Lower bounds from spin-reflection positivity for m-xylylene in the Pariser–Parr–Pople model

The molecule is C₈H₈, with the SMILES [CH2]c1cccc([CH2])c1. Its eight carbons, numbered in that order, have one π orbital each, and the eight bonds are 1–2–…–7, 2–8 and 6–8. The Hamiltonian is H = −t Σ hᵢⱼ + U Σ nᵢ↑nᵢ↓ + Σ Vᵢⱼ(nᵢ − 1)(nⱼ − 1), where hᵢⱼ = Σσ (c†ᵢσ cⱼσ + h.c.) hops along a bond. Here t = 2.4 eV and U = 11.13 eV. The geometry is idealized as flat, with bonds of 1.4 Å, regular rings and radial bonds from the rings. The last sum has each pair of atoms once. At r Å apart, Vᵢⱼ is the Mataga–Nishimoto form U/(1 + Ur/14.4) rounded to 0.01 eV, which at the shortest distances gives 5.35 eV at 1.40 Å, 3.87 eV at 2.425 Å and 3.52 eV at 2.80 Å.

E(M) is the lowest energy of this finite lattice model with eight π electrons and Sᶻ = M, that is, with total spin at least M. We certify these energies and the spin gap.

Bounds are rounded outwards (lower ones down, upper ones up), unless marked ≈. Differences and percentages come from the printed numbers, and errors marked < are rounded up.

Atoms 1, 3, 5, 7 and 8 form one sublattice, against three in the other, and we start from half the difference, M = 1. Exchange particles and holes for the down spins, with a sign on one sublattice. A state becomes a 56×56 matrix W, indexed by the occupations a of five up electrons and b of five down holes. H acts as L(W) = TW + WT + D∘W, where T is the spinless hopping, ∘ multiplies entries, and D(a, b) = ½Σᵢⱼ Vᵢⱼ(aᵢ − bᵢ)(aⱼ − bⱼ) with Vᵢᵢ = 11.13 eV. Moving one electron from atom 1 to 2 costs D = 11.13 − 5.35 = 5.78 eV. The matrix V has no eigenvalue below 4.58 eV, so the cross term −a·Vb is minus a Gram matrix.

Replacing a Hermitian W by |W| can't raise that term and changes no other, so some lowest state has W₀ ⪰ 0 (Lieb). If W ≻ 0 and L(W) ⪰ eW, then E(1) tr(W₀W) = tr(W₀L(W)) ≥ e tr(W₀W). This matrix form of Barta's bound needs only 56×56 factorizations for 3,136 amplitudes. The Hückel levels are ±5.221, ±3.394, ±2.702 and 0 (twice) eV. W = 1 has L(W) = 2T, so the lowest five give e ≈ 2×(−11.317) = −22.634 eV. The best determinant found gives −12.76203 eV and a converged Lanczos vector −13.92656 eV. Errors below are measured from the latter, as shares of the correlation energy between the two, 1.16453 eV.

The matrix exp(−βT) is a projected spin-density-wave state, and multiplying its entries by exp(−gD), a Jastrow factor, keeps it positive (β and g are in 1/eV). With tr W² = 1 and δ = 10⁻⁷ added to the diagonal, the largest e and the Rayleigh quotient bracket E(1) (a dash is below −100):

β | g = 0 | g = 0.02 | g = 0.05 | g = 0.07 | g = 0.1
0.15 | [−16.5, −10.1] | [−16.9, −9.5] | [−17.5, −8.5] | [−17.9, −7.9] | [−18.5, −6.9]
0.3 | [−51, −12.5] | [−20.1, −12.5] | [−15.3, −12.1] | [−15.7, −11.6] | [−16.3, −10.8]
0.4 | [–, −12.7] | [−43, −13.02] | [−15.4, −13.03] | [−14.93, −12.7] | [−15.6, −12.1]
0.7 | [–, −12.3] | [−95, −12.99] | [−26, −13.58] | [−18.5, −13.70] | [−17.2, −13.50]
1.5 | [–, −11.7] | [–, −12.5] | [−53, −13.37] | [−43, −13.64] | [−33, −13.67]
3 | [–, −11.7] | [–, −12.5] | [−77, −13.32] | [−70, −13.61] | [−68, −13.65]

The best lower bound here, at β = 0.4 and g = 0.07, errs by 86%, and the best upper bound, at β = 0.7 and g = 0.07, by 19%. Lanczos vectors grown from W = 1 needn't be positive, so δ is tuned for their lower bounds.

steps | least eigenvalue of W | δ | E(1) ≥ | error | E(1) ≤ | error
4 | −0.03 | 0.1 | −15.88 | 168% | −12.098 | 157%
8 | −0.004 | 0.1 | −15.59 | 143% | −13.851 | 6.5%
12 | −2×10⁻⁵ | 0.01 | −14.76 | 72% | −13.9249 | 0.14%
16 | 4×10⁻⁴ | 3×10⁻⁴ | −14.024 | 8.4% | −13.92652 | 0.0034%
24 | 4×10⁻⁴ | 3×10⁻⁵ | −13.9290 | 0.21% | −13.92656 | <0.0009%

After 58 Lanczos steps, W's eigenvalues begin 0.929, 0.184, 0.159, 0.137 and 0.125. With δ = 10⁻⁷ it proves −13.92658 ≤ E(1) ≤ −13.92656 eV, in 0.03 s. Other sectors go the same way.

M | size of W | free electrons | E(M) ≥ | E(M) ≤ | E(M) − E(M − 1)
0 | 70 | −22.634 | −13.9266 | −13.9265 | –
1 | 56 | −22.634 | −13.9266 | −13.9265 | [−0.0001, 0.0001]
2 | 28 | −17.230 | −10.5956 | −10.5955 | [3.3309, 3.3311]
3 | 8 | −10.442 | −6.0149 | −6.0148 | [4.5806, 4.5808]
4 | 1 | 0.000 | 0.0000 | 0.0000 | [6.0148, 6.0149]

So E(1) belongs to a triplet, no state lies more than 0.0001 eV below it, and the lowest state of higher spin is 3.3309 to 3.3311 eV above it, against 5.404 eV for free electrons.